Effective mass along ∇z from the ground state's density, in a monoclinic lattice with space group P2/m

In the infinite continuum, H = −∇² + (∇²√ρ)/√ρ has ground state √ρ, where

ρ = 1 − 0.3 C₁ + 0.2 C₂ + 0.15 C₃
C₁ = cos x
C₂ = cos z
C₃ = cos x cos y

The coordinates are the phases of the reciprocal basis vectors, in which ∇² = ∂x² + 0.5∂x∂z + 1.25∂y² + 1.5∂z². For small k along ∇z the lowest band is φ|k|². Bound φ = m/m*, which is also a mean-field condensate's superfluid fraction at this density.

Bounds are rounded outwards (lower ones down, upper ones up). Percentages come from the printed numbers.

For periodic u, the state √ρ exp(iκ(z + u)) has energy κ²J, where J = ⟨ρ|∇(z + u)|²⟩ is a mean over the cell. The best u is exact to order κ², so φ = min J/1.5. Term by term, 0.35 ≤ ρ ≤ 1.65, so φ ≥ 0.35. By Cauchy–Schwarz, any conserved current also gives a lower bound. A uniform one gives φ ≥ 1/⟨1/ρ⟩ ≥ 0.92. At fixed z, ρ averages to 1 + 0.2 cos z, so the best u(z) gives the harmonic mean of that, φ ≤ 0.980.

Any u has a residual r = ∇·ρ∇(z + u), and correcting it would lower J by exactly ⟨r (−∇·ρ∇)⁻¹ r⟩. Replacing ρ there by its extremes puts the minimum between J − R/0.35 and J − R/1.65, where R = ⟨r (−∇²)⁻¹ r⟩. These eleven waves are needed, with −∇²f = tf:

wave | t | mean square
f₁ = sin x | 1 | 1/2
f₂ = sin z | 1.5 | 1/2
f₃ = sin x cos y | 2.25 | 1/4
f₄ = sin(x − z) | 2 | 1/2
f₅ = sin(x + z) | 3 | 1/2
f₆ = sin(x − z) cos y | 3.25 | 1/4
f₇ = sin 2x | 4 | 1/2
f₈ = sin(x + z) cos y | 4.25 | 1/4
f₉ = sin 2x cos y | 5.25 | 1/4
f₁₀ = sin 2z | 6 | 1/2
f₁₁ = sin 2x cos 2y | 9 | 1/4

∇z·∇C₁ = −0.25 f₁, ∇z·∇C₂ = −1.5 f₂ and ∇z·∇C₃ = −0.25 f₃. So u = 0 has r = 0.075 f₁ − 0.3 f₂ − 0.0375 f₃ and R = 0.075²×(1/2)/1 + 0.3²×(1/2)/1.5 + 0.0375²×(1/4)/2.25 ≈ 0.03297, giving 0.937 ≤ φ ≤ 0.987. Next vary u in f₁, f₂ and f₃.

−∇·(C₁∇f₁) = f₇
−∇·(C₂∇f₁) = (3/8) f₄ + (5/8) f₅
−∇·(C₃∇f₁) = f₉
−∇·(C₁∇f₂) = −(5/8) f₄ + (7/8) f₅
−∇·(C₂∇f₂) = (3/2) f₁₀
−∇·(C₃∇f₂) = −(5/8) f₆ + (7/8) f₈
−∇·(C₁∇f₃) = (13/8) f₉
−∇·(C₂∇f₃) = f₆ + (5/4) f₈
−∇·(C₃∇f₃) = (1/2) f₇ + (9/8) f₁₁

With coefficients c₁, c₂ and c₃, J = 1.5 − 0.075 c₁ + 0.3 c₂ + 0.01875 c₃ + 0.5 c₁² + 0.75 c₂² + 0.5625 c₃². Near its minimum, u = 0.07 f₁ − 0.2 f₂ − 0.02 f₃ has J ≈ 1.46705 and
r = 0.005 f₁ + 0.0075 f₃ + 0.03225 f₄ − 0.06125 f₅ − 0.01475 f₆ + 0.0225 f₇ + 0.03125 f₈ − 0.02025 f₉ + 0.06 f₁₀ + 0.003375 f₁₁.
Then R ≈ 0.00136 (its largest parts being 46% from f₅, 22% from f₁₀ and 19% from f₄), so 0.9754 ≤ φ ≤ 0.9775. The best u has the symmetry of ∇z·∇ρ, and all such waves up to a cutoff give:

symmetrized waves in u | J/1.5 ≤ | φ ≥ | φ ≤ | width/(1 − φ) | time
4 with t ≤ 2.25 | 0.9779 | 0.9757 | 0.9774 | 7.4% | 1 ms
9 with t ≤ 4.25 | 0.97731 | 0.97656 | 0.97715 | 2.6% | 0.9 ms
20 with t ≤ 7.25 | 0.977042 | 0.976947 | 0.977022 | 0.33% | 0.9 ms
47 with t ≤ 13.25 | 0.9770064 | 0.9769961 | 0.9770042 | 0.035% | 17 ms
105 with t ≤ 24 | 0.97700196 | 0.97700176 | 0.97700192 | 0.00070% | 3 ms

So 1.02353944 ≤ m*/m ≤ 1.02353961. Second order in ρ − 1 gives 1 − 0.03297/1.5, which is provably too high, by about 4.4% of 1 − φ. Along ∇x, φ lies in [0.9495, 0.9496], so that direction is heavier. Along ∇y, φ lies in [0.9966, 0.9967], so that direction is lighter.

Changing the modulation gives:

ρ | second order | certified φ
1 − 0.15 C₁ + 0.1 C₂ + 0.075 C₃ | 0.9945 | [0.9944, 0.9945]
1 + 0.2 C₂ + 0.15 C₃ | 0.9799 | [0.9796, 0.9797]
1 − 0.3 C₁ + 0.15 C₃ | 0.9980 | [0.9979, 0.9980]
1 − 0.3 C₁ + 0.2 C₂ | 0.9781 | [0.9772, 0.9773]